A ladder of bounds on the lowest ¹Σ⁺, ³Σ⁺ and ³Π levels of Li₂H₂⁶⁺ (line with spacings R, 2R/3 and R, R = 1.25 bohr)

Two electrons move in the continuum around fixed nuclei: Li(1), H(1), Li(2) and H(2) lie on a line in that order, with spacings R, 2R/3 and R, where R = 1.25. In atomic units Ĥ = h₁ + h₂ + 1/r₁₂, with h = −∇²/2 − 3/r_Li(1) − 1/r_H(1) − 3/r_Li(2) − 1/r_H(2). Energies omit the nuclear repulsion, 3/0.8333 + 2·3/1.25 + 1/2.0833 + 9/2.0833 + 3/3.3333 ≈ 14.100. The point group is C∞v, of whose rotations about the z axis only multiples of 45° are used to sort the states. In each of the sectors ¹Σ⁺ (totally symmetric), ³Σ⁺ and ³Π (transforming like x), the levels are E₀ ≤ E₁ ≤ …, with each multiplet counted once. Enclose E₀.

Bounds are rounded outwards (lower ones and ρ down, upper ones up). Percentage gaps come from the printed numbers.

The simplest bound unites the centres. With the hydrogen-like g_A = −∇²/2 − 8/r_A, h = (3/8)g_Li(1) + (1/8)g_H(1) + (3/8)g_Li(2) + (1/8)g_H(2), so dropping the repulsion and filling each g's shells gives at least −64 for singlets (1s²) and −40 for triplets (1s 2s). The states of h below −2.21 are counted by the eigenvalues above 1 of its Birman–Schwinger kernel. Expanding that in 1540 Sturmians, with a bound on the rest, shows that eigenvalue number 16 is at most 0.973, so there are only 15: 7×σ + 3×π + δ. Gaussian orbitals |i⟩ approximate those, and 3×π + 5×σ + δ more allow for correlation. Bounds on their residuals prove h ≥ Σ eᵢ|i⟩⟨i| − 2.21(1 − P), where P projects on all 28. These are the main ones used below, with their radius about the centre of charge, their mean inverse distance from each kind of centre (which shows where they sit) and their e:

orbital | √⟨r²⟩ | ⟨1/r_Li(1)⟩ | ⟨1/r_H(1)⟩ | ⟨1/r_Li(2)⟩ | ⟨1/r_H(2)⟩ | e
1σ | 0.870 | 0.54 | 1.32 | 2.91 | 0.75 | −8.001
2σ | 1.39 | 2.88 | 0.87 | 0.58 | 0.32 | −7.094
3σ | 1.13 | 0.95 | 1.55 | 1.13 | 0.64 | −4.731
1π | 1.38 | 0.60 | 0.90 | 0.88 | 0.51 | −3.930
4σ | 1.9 | 0.45 | 0.64 | 1.04 | 1.16 | −3.689
2π | 1.8 | 0.76 | 0.67 | 0.66 | 0.47 | −3.138
3π | 2.5 | 0.44 | 0.56 | 0.55 | 0.51 | −2.277

¹Σ⁺ has 12·13/2 (σ⊗σ) + 6·7/2 (π⊗π) + 2·3/2 (δ⊗δ) = 102 configurations. ³Σ⁺ has 12·11/2 (σ⊗σ) + 6·5/2 (π⊗π) + 2·1/2 (δ⊗δ) = 82 configurations. ³Π has 12·6 (σ⊗π) + 6·2 (π⊗δ) = 84 configurations. Without repulsion a configuration has its bare energy, the sum of its e. A state with an electron outside P is only known to lie above −8.001 − 2.21 = −10.211, a ceiling on every bound from these orbitals. Bazley's projection restores part of the repulsion: by Cauchy–Schwarz, 1/r₁₂ is at least the operator that is (Q r₁₂ Q)⁻¹ on a set Q of configurations and 0 elsewhere, so that replacement lowers every level.

Alone in Q, a configuration is lifted by 1/⟨r₁₂⟩, which is less than its true ⟨1/r₁₂⟩, while the others stay at their bare energies. The lowest few are:

sector | configuration | bare | ⟨r₁₂⟩ | bare + 1/⟨r₁₂⟩ | ⟨1/r₁₂⟩
¹Σ⁺ | (1σ)² | −8.001 − 8.001 = −16.002 | 0.7676 | −14.70 | 1.82
¹Σ⁺ | 1σ 2σ | −8.001 − 7.094 = −15.095 | 1.914 | −14.57 | 0.647
¹Σ⁺ | (2σ)² | −7.094 − 7.094 = −14.188 | 0.8196 | −12.97 | 1.77
¹Σ⁺ | 1σ 3σ | −8.001 − 4.731 = −12.732 | 1.204 | −11.90 | 1.18
³Σ⁺ | 1σ 2σ | −8.001 − 7.094 = −15.095 | 2.023 | −14.60 | 0.531
³Σ⁺ | 1σ 3σ | −8.001 − 4.731 = −12.732 | 1.373 | −12.00 | 0.865
³Σ⁺ | 2σ 3σ | −7.094 − 4.731 = −11.825 | 1.711 | −11.24 | 0.716
³Σ⁺ | 1σ 4σ | −8.001 − 3.689 = −11.690 | 1.585 | −11.06 | 0.734
³Π | 1σ 1π | −8.001 − 3.930 = −11.931 | 1.514 | −11.27 | 0.785
³Π | 1σ 2π | −8.001 − 3.138 = −11.139 | 1.970 | −10.63 | 0.612
³Π | 2σ 1π | −7.094 − 3.930 = −11.024 | 1.930 | −10.51 | 0.599
³Π | 1σ 3π | −8.001 − 2.277 = −10.278 | 2.338 | −9.85 | 0.529

With Q made of all configurations of the lowest orbitals (22 s in all), each sector's first two levels are bounded as follows:

orbitals | size of Q in ¹Σ⁺ | E₀ ≥ | E₁ ≥ | size of Q in ³Σ⁺ | E₀ ≥ | E₁ ≥ | size of Q in ³Π | E₀ ≥ | E₁ ≥
1 | 1 | −15.095 | −14.700 | 0 | −15.095 | −12.732 | 0 | −11.931 | −11.139
2 | 3 | −14.767 | −14.433 | 1 | −14.601 | −12.732 | 0 | −11.931 | −11.139
3 | 6 | −14.757 | −14.403 | 3 | −14.585 | −11.992 | 0 | −11.931 | −11.139
5 | 7 | −14.752 | −14.401 | 3 | −14.585 | −11.992 | 3 | −11.270 | −11.139
8 | 13 | −14.736 | −14.365 | 7 | −14.583 | −11.978 | 8 | −11.257 | −10.604
15 | 35 | −14.729 | −14.357 | 24 | −14.579 | −11.954 | 24 | −11.241 | −10.598
21 | 61 | −14.705 | −14.308 | 46 | −14.576 | −11.940 | 50 | −11.228 | −10.566
28 | 102 | −14.692 | −14.275 | 82 | −14.574 | −11.917 | 84 | −11.213 | −10.562

For a normalized ψ of K symmetrized correlated Gaussians, λ = ⟨Ĥ⟩ is an upper bound and r = (Ĥ − λ)ψ is the residual. If λ < ρ ≤ E₁, then (Ĥ − E₀)(Ĥ − ρ) ≥ 0, which gives Temple's E₀ ≥ λ − ‖r‖²/(ρ − λ). Even with half its kinetic energy, h is certified to stay above −14.4. So with T the electrons' kinetic energy and any s > 0, Ĥ + c ≥ (T + s)/2 for c = 28.8 + s/2. Dividing the product by Ĥ + c discounts the residual's short wavelengths, and gives the weighted bound E₀ ≥ λ − μ(ρ + c)/(ρ − λ) for a certified μ ≥ 2⟨r|(T + s)⁻¹|r⟩. Both norms are rounded up far enough to cover the rounding of λ.

¹Σ⁺ has ρ = −14.275, s = 5 and c = 31.3:

K | λ | ‖r‖² | μ | Temple's bound | weighted bound | seconds
4 | −14.363 | 40.2 | 0.418 | −471.2 | −95.232 | 0.2
8 | −14.548 | 31.1 | 0.193 | −128.5 | −26.584 | 0.5
16 | −14.629 | 19.4 | 0.0578 | −69.5 | −17.409 | 1.1
32 | −14.651 | 10.4 | 0.0146 | −42.4 | −15.313 | 2.2
64 | −14.6572 | 4.66 | 0.00203 | −26.9 | −14.7477 | 5.0
128 | −14.65796 | 1.91 | 0.000202 | −19.65 | −14.66695 | 13
256 | −14.658032 | 0.661 | 1.71×10⁻⁵ | −16.39 | −14.658793 | 51

In the last row ρ − λ = 0.383032, so the weighted bound subtracts 1.71×10⁻⁵·17.025/0.383032 ≤ 0.000761.

³Σ⁺ has ρ = −11.917, s = 5 and c = 31.3:

K | λ | ‖r‖² | μ | Temple's bound | weighted bound | seconds
4 | −14.347 | 40.3 | 0.398 | −31.0 | −17.522 | 0.2
8 | −14.504 | 28.1 | 0.119 | −25.4 | −15.396 | 0.3
16 | −14.553 | 13.5 | 0.0242 | −19.68 | −14.731 | 0.9
32 | −14.5629 | 7.12 | 0.00438 | −17.26 | −14.5950 | 2.5
64 | −14.56455 | 3.27 | 0.000580 | −15.80 | −14.56880 | 5.9
128 | −14.564769 | 1.24 | 5.44×10⁻⁵ | −15.034 | −14.565168 | 14
256 | −14.5647872 | 0.497 | 6.28×10⁻⁶ | −14.753 | −14.5648332 | 49

In the last row ρ − λ = 2.6477872, so the weighted bound subtracts 6.28×10⁻⁶·19.383/2.6477872 ≤ 0.0000460.

³Π has ρ = −10.562, s = 10 and c = 33.8 (its Gaussians also reach ³Φ, which Bazley's bound puts above −10.211):

K | λ | ‖r‖² | μ | Temple's bound | weighted bound | seconds
4 | −11.036 | 15.8 | 0.145 | −44.4 | −18.145 | 0.2
8 | −11.142 | 12.6 | 0.0676 | −32.9 | −13.851 | 0.4
16 | −11.181 | 9.46 | 0.0276 | −26.5 | −12.218 | 1
32 | −11.195 | 4.79 | 0.00615 | −18.77 | −11.421 | 2.2
64 | −11.1985 | 2.40 | 0.00120 | −14.97 | −11.2424 | 5.8
128 | −11.1990 | 1.27 | 0.000285 | −13.20 | −11.2094 | 18
256 | −11.19915 | 0.545 | 6.32×10⁻⁵ | −12.055 | −11.20146 | 71

In the last row ρ − λ = 0.63715, so the weighted bound subtracts 6.32×10⁻⁵·23.238/0.63715 ≤ 0.00231.

Here are the lower bounds together. In brackets is each one's gap to the best upper bound, relative to the ionization energy (the ion's ground energy, from a separate trial function, less this level's upper bound: −7.998 + 14.658 = 6.660 for ¹Σ⁺, −7.998 + 14.564 = 6.566 for ³Σ⁺, −7.998 + 11.199 = 3.201 for ³Π).

method | ¹Σ⁺ | ³Σ⁺ | ³Π
united centres | −64 (741%) | −40 (387%) | −40 (900%)
bare | −16.002 (20%) | −15.095 (8.1%) | −11.931 (23%)
Bazley, one configuration | −15.095 (6.6%) | −14.601 (0.55%) | −11.271 (2.2%)
Bazley, 28 orbitals | −14.692 (0.51%) | −14.574 (0.14%) | −11.213 (0.43%)
Temple | −16.39 (26%) | −14.753 (2.9%) | −12.055 (27%)
weighted | −14.658793 (0.011%) | −14.5648332 (0.00070%) | −11.20146 (0.072%)
E₀ ∈ | [−14.658793, −14.658032] | [−14.5648332, −14.5647872] | [−11.20146, −11.19915]

³Σ⁺ − ¹Σ⁺ is in [0.0931988, 0.0940058], and the first row whose bound on ³Σ⁺ proves that order is "Bazley, one configuration". ³Π − ¹Σ⁺ is in [3.456572, 3.459643], and the first row whose bound on ³Π proves that order is "bare". Adding 14.1 for the centres puts ¹Σ⁺ above −0.559, at least 8.441 above separated ground-state Li²⁺ + Li²⁺ + H⁺ + H⁺ (−9/2 − 9/2 = −9). Adding 14.1 for the centres puts ³Σ⁺ above −0.465, at least 8.535 above separated ground-state Li²⁺ + Li²⁺ + H⁺ + H⁺. The lowest triplet is ³Σ⁺, as the same methods give ³Π ≥ −11.20146 and at least −10.211 in every other sector. The last trial functions have these means, which are not bounds (Σ runs over the electrons, and equivalent centres are averaged):

state | kinetic energy | r₁₂ | 1/r₁₂ | Σ1/r_Li(1) | Σ1/r_H(1) | Σ1/r_Li(2) | Σ1/r_H(2)
¹Σ⁺ | 8.252 | 1.82 | 0.701 | 2.973 | 2.314 | 3.746 | 1.140
³Σ⁺ | 9.001 | 2.06 | 0.517 | 3.447 | 2.143 | 3.505 | 1.083
³Π | 5.956 | 1.75 | 0.672 | 1.225 | 2.141 | 3.604 | 1.200